10 repelling beads joined by 9 springs into a comb with 5 teeth

Classical beads a to j move in a plane. Each of the springs ab, bc, cd, cj, de, di, ef, eh, fg has the energy r²/2, and each of the 45 pairs of beads adds 1/r, r being their distance. Springs can cross. Enclose the lowest energy E₀.

Bounds are rounded outwards (lower ones down, upper ones up), the best c down, and energies in other dimensions up. Unless stated otherwise, gaps come from the printed bounds, and shares of the gap are rounded so that they add up.

For any w > 0, 1/r ≥ m(w) − wr²/2 with m = (3/2)w^(1/3), and equality at w = 1/r³. Giving each pair a weight w leaves Σ m(w) plus a quadratic form in the positions, with the matrix Ω = L − L(w), where L is the springs' graph Laplacian and L(w) that of the weights. So Ω ⪰ 0 proves E₀ ≥ Σ m(w).

Equal weights. The degrees are 1, 2, 3, 3, 3, 2, 1, 1, 1, 1, and det(λ − L) = λ(λ − 2)(λ⁴ − 7λ³ + 14λ² − 8λ + 1)(λ⁴ − 9λ³ + 24λ² − 20λ + 5). Its lowest nonzero root, 0.1729, must cover the eigenvalue 10w of L(w), so w = 0.01729 and E₀ ≥ 17.45.

Paths. There are 9, 11, 12, 8, 4, 1 pairs at graph distances D = 1, 2, 3, 4, 5, 6. Try w = c/D³. By Cauchy–Schwarz a pair's r² is at most D times the sum of r² along a shortest path, so it loads each spring there by c/D², shared equally among such paths. The loads, divided by c, are
cd de: 1 + 4/4 + 7/9 + 7/16 + 4/25 + 1/36 = 3.4031
bc ef: 1 + 3/4 + 4/9 + 4/16 + 3/25 + 1/36 = 2.5922
di: 1 + 2/4 + 4/9 + 2/16 = 2.0694
cj eh: 1 + 2/4 + 3/9 + 2/16 + 1/25 = 1.9983
ab fg: 1 + 1/4 + 2/9 + 2/16 + 2/25 + 1/36 = 1.705
Loads up to 1 keep Ω ⪰ 0, so c ≈ 0.294. The unrounded c gives m ≈ 0.9972, 0.4986, 0.3324, 0.2493, 0.1994, 0.1662 and E₀ ≥ 21.40. Testing Ω directly allows c = 0.3835, for 23.39.

Free weights. E is convex in the Gram matrix of the beads, so its minimum in 9 dimensions is easy to find, and its unrounded distances give the best w, here rounded down.
pairs | D | r | w | m | r in 2D
ab fg | 1 | 1.172 | 0.62 | 1.2791 | 1.17
bc ef | 1 | 1.436 | 0.337 | 1.0438 | 1.44
cd de | 1 | 1.667 | 0.215 | 0.8986 | 1.68
cj eh | 1 | 1.221 | 0.548 | 1.2275 | 1.21
di | 1 | 1.214 | 0.558 | 1.2349 | 1.20
ac eg | 2 | 2.608 | 0.0564 | 0.5752 | 2.61
bd df | 2 | 2.946 | 0.039 | 0.5087 | 2.97
bj fh | 2 | 1.996 | 0.125 | 0.7500 | 1.97
ce | 2 | 3.211 | 0.0302 | 0.4671 | 3.24
ci ei | 2 | 2.311 | 0.081 | 0.6490 | 2.30
dh dj | 2 | 2.506 | 0.0635 | 0.5984 | 2.52
ad dg | 3 | 4.083 | 0.0146 | 0.3666 | 4.10
aj gh | 3 | 2.986 | 0.0375 | 0.5021 | 2.95
be cf | 3 | 4.464 | 0.0112 | 0.3356 | 4.61
bi fi | 3 | 3.383 | 0.0258 | 0.4432 | 3.17
ch ej | 3 | 3.883 | 0.017 | 0.3857 | 3.76
hi ij | 3 | 3.133 | 0.0325 | 0.4787 | 3.41
ae cg | 4 | 5.572 | 0.00578 | 0.2692 | 5.77
ai gi | 4 | 4.430 | 0.0115 | 0.3386 | 4.15
bf | 4 | 5.720 | 0.00534 | 0.2622 | 5.93
bh fj | 4 | 5.033 | 0.00784 | 0.2980 | 5.20
hj | 4 | 4.544 | 0.0106 | 0.3295 | 3.90
af bg | 5 | 6.818 | 0.00315 | 0.2199 | 7.05
ah gj | 5 | 6.085 | 0.00443 | 0.2464 | 6.37
ag | 6 | 7.903 | 0.00202 | 0.1896 | 8.16
Ω has the diagonal 0.245, 0.826, 1.698, 1.778, 1.698, 0.826, 0.245, 0.154, 0.14, 0.154, and exact elimination finds only the positive pivots 0.245, 0.235, 0.279, 0.303, 0.438, 0.340, 0.0009, 0.0008, 0.0005. So E₀ ≥ 25.311. Weights of 14 digits (0.01 s) give 25.329, and with the best of 150 descents in 2D,
25.329 ≤ E₀ ≤ 25.358.

Relative to the upper bound, the gap is 31% with equal weights, 16% with paths, 7.8% with the best c and 0.11% with free weights. The relaxed optimum spans 4 dimensions (numerically), with Σx² = 59.6, 3.48, 3.28, 2.44 along its principal axes. The trial has Σx² = 63.7, 7.02. Of the gap, from unrounded values, 1.4% is the quadratic form Ω, and the tangents lose 98.6%, led by the rows of hj (26.4%), hi (25.9%) and bi (13.9%). The best energies found in 1D (27.604) and in 3D (25.332) obey the same bound.